Weighted Anderson clusters for the spin-(1, ½, ½) Heisenberg branched chain

Each cell n ∈ ℤ has spins aₙ, bₙ and cₙ of lengths 1, ½ and ½ (ħ = 1), and

H = Σₙ [aₙ·cₙ + cₙ·aₙ₊₁ + 0.25 aₙ·bₙ].

Bound the ground-state energy per cell, e, by sharing each coupling among its copies in a finite cluster, equally and then optimally.

Gaps and percentage ranges come from the printed, rounded bounds, and the ranges are rounded outwards (lower ends down, upper ends up).

If the translates of K add up to H, then e is at least K's lowest level. All bounds are verified and rounded outwards. On the consecutive sites a₁, b₁, c₁, a₂ (written a₁…a₂), equal shares give

K = a₁·c₁ + c₁·a₂ + (1/4) a₁·b₁.

For total spin 1, with a₁ + b₁ and a₁ + b₁ + c₁ of lengths (½, 0), (½, 1), (3/2, 1) or (3/2, 2), the matrix is [[−5/4, √2/2, 0, 0], [√2/2, −5/12, −√2/3, 0], [0, −√2/3, −11/24, √5/4], [0, 0, √5/4, −1/8]]. The sectors of K begin at −(9 + √89)/16 ≈ −1.152 for total spin 0 (2 multiplets), −1.7112 for 1 (4), −1.390 for 2 (3) and 1.125 for 3 (1). The lowest is a root of 1024λ⁴ + 2304λ³ + 528λ² − 736λ − 41. So e ≥ −1.712.

On c₁…a₃, equal shares give

K = a₂·c₂ + (1/2) (c₁·a₂ + c₂·a₃) + (1/4) a₂·b₂.

The sectors of K begin at −1.767 for total spin ½ (6 multiplets), −1.615 for 3/2 (7), −0.914 for 5/2 (4) and 1.125 for 7/2 (1). So e ≥ −1.767.

The lowest multiplet has ⟨c₁·a₂⟩ = −0.91 and ⟨c₂·a₃⟩ = −0.61. To first order, moving part of a positive coupling to a copy with a higher mean raises the level. Optimizing and rounding gives

K = a₂·c₂ + 0.1 c₁·a₂ + 0.9 c₂·a₃ + 0.25 a₂·b₂.

The sectors of K begin at −1.7061 for total spin ½, −1.613 for 3/2, −1.275 for 5/2 and 1.125 for 7/2. So e ≥ −1.707.

Matrix-product states of bond dimension χ give e ≤ −1.576 (χ = 2), −1.604 (χ = 4), −1.615 (χ = 8) and −1.617 (χ = 16 to 48). For 10 of the 22 clusters tried, picked by their results, the table has the lower bound with equal shares, that level's total spin, and the bound with optimized shares. A gap is the distance to −1.617 as a fraction of |e| ≈ 1.617.

cluster | spins | states | equal shares | total spin | gap | optimized | gap | time
a₁…a₂ | 4 | 36 | −1.712 | 1 | 5.9% | −1.712 | 5.9% | 0.01 s
a₁…b₂ | 5 | 72 | −1.707 | ½ | 5.6% | −1.707 | 5.6% | 0.01 s
b₁…a₃ | 6 | 144 | −1.767 | degenerate | 9.3% | −1.707 | 5.6% | 0.04 s
a₁…a₃ | 7 | 432 | −1.673 | 1 | 3.5% | −1.658 | 2.5% | 0.07 s
c₁…a₄ | 8 | 864 | −1.715 | ½ | 6.1% | −1.657 | 2.5% | 0.1 s
b₁…a₄ | 9 | 1728 | −1.715 | degenerate | 6.1% | −1.657 | 2.5% | 0.2 s
b₁…b₄ | 10 | 3456 | −1.734 | ½ | 7.2% | −1.657 | 2.5% | 0.3 s
c₁…c₄ | 10 | 3456 | −1.759 | ½ | 8.8% | −1.650 | 2.0% | 0.2 s
a₁…a₄ | 10 | 5184 | −1.657 | 1 | 2.5% | −1.641 | 1.5% | 0.3 s
c₁…a₅ | 11 | 10368 | −1.690 | ½ | 4.5% | −1.641 | 1.5% | 0.8 s

So −1.641 ≤ e ≤ −1.617. The lower bound comes from the row c₁…a₅, whose shares are listed below. The cluster b₁…b₄, which cuts a₁·c₁, a₁·b₁ on the left and a₄·c₄ on the right, leaves an optimized gap of 0.040, which is 1.7 times the 0.024 of a₁…a₄, which cuts c₀·a₁ on the left and a₄·c₄, a₄·b₄ on the right. On c₁…a₄ optimizing gains 0.058. With the rest kept equal, reweighting aₙ·cₙ and cₙ·aₙ₊₁ alone recovers 93% of the unrounded gain; aₙ·bₙ alone, 6% (separate gains need not add up).

On c₁…a₅, the rounded shares below, listed from left to right, prove e ≥ −1.641. At the optimum, some state of the lowest level gives all copies of a term one mean. The means are uncertified.

term | copies' means at equal shares | new shares | common mean at the optimum | trial state
aₙ·cₙ | −0.78, −0.80, −0.76 | 0.24, 0.5, 0.26 | −0.721 | −0.712
cₙ·aₙ₊₁ | −0.95, −0.62, −0.61, −0.71 | 0.01, 0.33, 0.48, 0.18 | −0.721 | −0.712
aₙ·bₙ | −0.64, −0.79, −0.80 | 0.02, 0.12, 0.11 | −0.790 | −0.772

The classical energy is −1.125, so fluctuations deepen it by 43.7 to 45.9%. Linear spin-wave theory gives −1.5886, above [−1.641, −1.617].

With coupling J on aₙ·bₙ, the cluster c₁…a₃ has these rounded best shares. The upper bounds use χ ≤ 16.

J | equal-share bound | shares of cₙ·aₙ₊₁ | e ≥ | e ≤
0.125 | −1.687 | 0, 1 | −1.601 | −1.526
0.375 | −1.861 | 0.25, 0.75 | −1.822 | −1.717
0.5 | −1.963 | 0.25, 0.75 | −1.934 | −1.823
0.75 | −2.183 | 0.25, 0.75 | −2.167 | −2.045